Chiral Rabi model with a Kerr term: sixth level of a sector

A doublet (σz = ±1, σ₊ = σ₋† = |↑⟩⟨↓|) couples to untruncated oscillators a and b. In units of a's quantum,
H = a†a + b†b + 0.25a†²a² + (aσ₊ + a†σ₋) + (b†σ₊ + bσ₋).
Enclose the sixth-lowest eigenvalue E among the states that H connects to |1,0,↑⟩ (one quantum in a, none in b).

Bounds are rounded outwards (lower ones down, upper ones up). Gaps come from the printed numbers.

bσ₋ annihilates |1,0,↑⟩, and a†σ₋ and b†σ₊ alternately generate |1,0,↑⟩, |2,0,↓⟩, |2,1,↑⟩, |3,1,↓⟩, |3,2,↑⟩, …. In this chain d(n) = ⟨n|H|n⟩ and β(n) = ⟨n−1|H|n⟩², counting sites from 0.
|j+1,j,↑⟩: d(2j) = (j+1) + j + 0.25j(j+1) = 0.25j² + 2.25j + 1, β(2j) = j.
|j+2,j,↓⟩: d(2j+1) = (j+2) + j + 0.25(j+2)(j+1) = 0.25j² + 2.75j + 2.5, β(2j+1) = j+2.
Thus d = 1, 2.5, 3.5, 5.5, 6.5, 9, 10, 13, … and β = 0, 2, 1, 3, 2, 4, 3, 5, ….

For any weight q > 0, a link can lower the energy by at most qψ(n)² + (β/q)ψ(n−1)², by a completed square. So H ≥ diag R, with R(n) = d(n) − q(n) − β(n+1)/q(n+1) and q(0) = 0. For the tail, q(2j) = 0.625j and q(2j+1) = 0.625(j+2) give
R(2j) = 0.25j² + 2.25j + 1 − 0.625j − 1.6 = 0.25j² + 1.625j − 0.6,
R(2j+1) = 0.25j² + 2.75j + 2.5 − 0.625(j+2) − 1.6 = 0.25j² + 2.125j − 0.35.
Beyond site 10, R(n) ≥ R(11) = 16.525 ≥ x = 8.236, so there the pivots of H − x, eliminated inwards by p(n) = d(n) − x − β(n+1)/p(n+1), are at least q(n). From q(11) = 4.375, rounding down:
p(10): 10.264 − 7/4.375 → 8.664
p(9): 9.264 − 5/8.664 → 8.686
p(8): 5.764 − 6/8.686 → 5.073
p(7): 4.764 − 4/5.073 → 3.975
p(6): 1.764 − 5/3.975 → 0.506
p(5): 0.764 − 3/0.506 → −5.165
p(4): −1.736 + 4/5.165 → −0.962
p(3): −2.736 + 2/0.962 → −0.657
p(2): −4.736 + 3/0.657 → −0.17
p(1): −5.736 + 1/0.17 → 0.146
p(0): −7.236 − 2/0.146 → −20.935
With five negative pivots, Sylvester's law of inertia allows at most five levels below x, so E ≥ 8.236.

Cutting the chain after site 10 can only raise each level (Ritz). At x = 8.238, rounding up:
p(10): 10.262 → 10.262
p(9): 9.262 − 5/10.262 → 8.775
p(8): 5.762 − 6/8.775 → 5.079
p(7): 4.762 − 4/5.079 → 3.975
p(6): 1.762 − 5/3.975 → 0.505
p(5): 0.762 − 3/0.505 → −5.178
p(4): −1.738 + 4/5.178 → −0.965
p(3): −2.738 + 2/0.965 → −0.665
p(2): −4.738 + 3/0.665 → −0.226
p(1): −5.738 + 1/0.226 → −1.313
p(0): −7.238 + 2/1.313 → −5.714
Six are negative, so E < 8.238.

Likewise, with more digits and enough sites to converge, for levels 1 to 7:
level | uncoupled | lower | upper
1 | 1 | 0.0486 | 0.0487
2 | 2.5 | 2.0505 | 2.0506
3 | 3.5 | 3.5854 | 3.5855
4 | 5.5 | 4.8711 | 4.8712
5 | 6.5 | 6.8490 | 6.8491
6 | 9 | 8.2365 | 8.2366
7 | 10 | 10.5587 | 10.5588
Levels 3 and 4 stay at least 1.28 apart.

Levels 5 to 7 have the mean spacing D ≈ 1.85. Each row is a separate certificate, whose pivots keep more digits than the worked ones.
last site kept | lower (pivots) | upper (chain cut there) | gap/D | time
5 | 6.52 (tail) | 10.23 | 2.0 | 3 ms
6 | 8.06 | 8.85 | 0.43 | 3 ms
8 | 8.212 | 8.250 | 0.021 | 3 ms
9 | 8.2344 | 8.2374 | 0.0016 | 4 ms
11 | 8.2365718 | 8.2365773 | 3.0e-6 | 4 ms
13 | 8.2365759932 | 8.2365759964 | 1.7e-9 | 3 ms
(tail): set by the least R further out.

The uncertified eigenvector's largest weights are 43% on |4,3,↑⟩, 24% on |3,2,↑⟩ and 14% on |5,3,↓⟩, with ⟨a†a⟩ ≈ 3.77, ⟨b†b⟩ ≈ 2.48 and ⟨σz⟩ ≈ 0.424.